Ground state of 8 particles with the Coulomb repulsion 1/r on a ring torus

8 identical classical particles lie on the torus (ρ − 1.25)² + z² = 1 (ρ is the distance from the z axis). Each of the 28 pairs adds v = 1/r, with r the straight-line distance. Enclose the lowest energy E₀ over all configurations.

Bounds are rounded outwards (lower ones down, upper ones up). Gaps come from the printed bounds.

The tangent in r² at r = 3.4 gives v ≥ 0.44117 − 0.012722r² (rounded outwards). All points lie in a ball of squared radius 5.0625, so Σ_pairs r² ≤ 324, and E₀ ≥ 8.23. A regular 8-gon at ρ = 2.25 has the distances 1.722, 3.182, 4.157, 4.5. Unrounded, they give v = 0.5807, 0.3143, 0.2405, 0.2222, so E₀ ≤ 9.973.

The best of 600 numerical descents (point group D4d), with its particles grouped by place on the meridian, and with distances and energies from the unrounded positions:
particles | ρ | z | azimuths φ (°) | nearest r | Σv within
4 | 2.075 | 0.565 | 0 90 180 270 | 1.949 | 1.844942
4 | 2.075 | −0.565 | 45 135 225 315 | 1.949 | 1.844942
Pairs between rows add 6.105642. The total, verified and rounded up, gives E₀ ≤ 9.79553.

Let K(x, x′) = Σ_m K_m(s, s′) cos m(φ − φ′), s being the place on the meridian. If each K_m is a positive semidefinite form in a few functions of s, then Σ_ij K, with i = j included, is a sum of squares. Subtracting it and sharing the one-body terms among the pairs gives E₀ ≥ 28 min [v − 2K(x, x′) + W(x) + W(x′)] with W = −K(x, x)/7. With functions adapted to the trial configuration above, a semidefinite program picks K at sampled positions, and the minimum is then bounded rigorously on small cells that cover all positions. Its dual, the relaxed optimum, is a pair distribution that no configuration need have. The table gives its (uncertified) particle count and mean z in zones cut midway between the rows above, omitting zones with under 0.01 and merging neighbours whose means nearly coincide. Gaps are relative to 8a|v′(a)| = 4.10, with a = 1.95 the median nearest distance.
functions for m = 0, 1, … | relaxed optimum | lower bound | gap | seconds
3 1 1 | 8 at ≈0 | 9.149 | 16% | 7.0
4 2 1 1 | 5.52 at 0.14, 2.48 at −0.32 | 9.601 | 4.7% | 7.1
6 3 3 2 1 | 4.02 at 0.5, 3.98 at −0.5 | 9.7805 | 0.37% | 9.3
8 5 4 3 3 2 1 1 | 4 at 0.57, 4 at −0.57 | 9.79499 | 0.013% | 9.3

A harmonic costs nothing on a thin ring where its own sum vanishes. On the trial's first row of 4, the unrounded angles give Σ_ij cos m(φ − φ′) = 0, 0, 0, 16, 0, 0, 0 for m = 1 to 7. Most of the best kernel's gap of 0.00054 is lost in passing from sampled positions to whole cells.

In all, 9.79499 ≤ E₀ ≤ 9.79553, a gap of 0.013% against the tangent's 38%.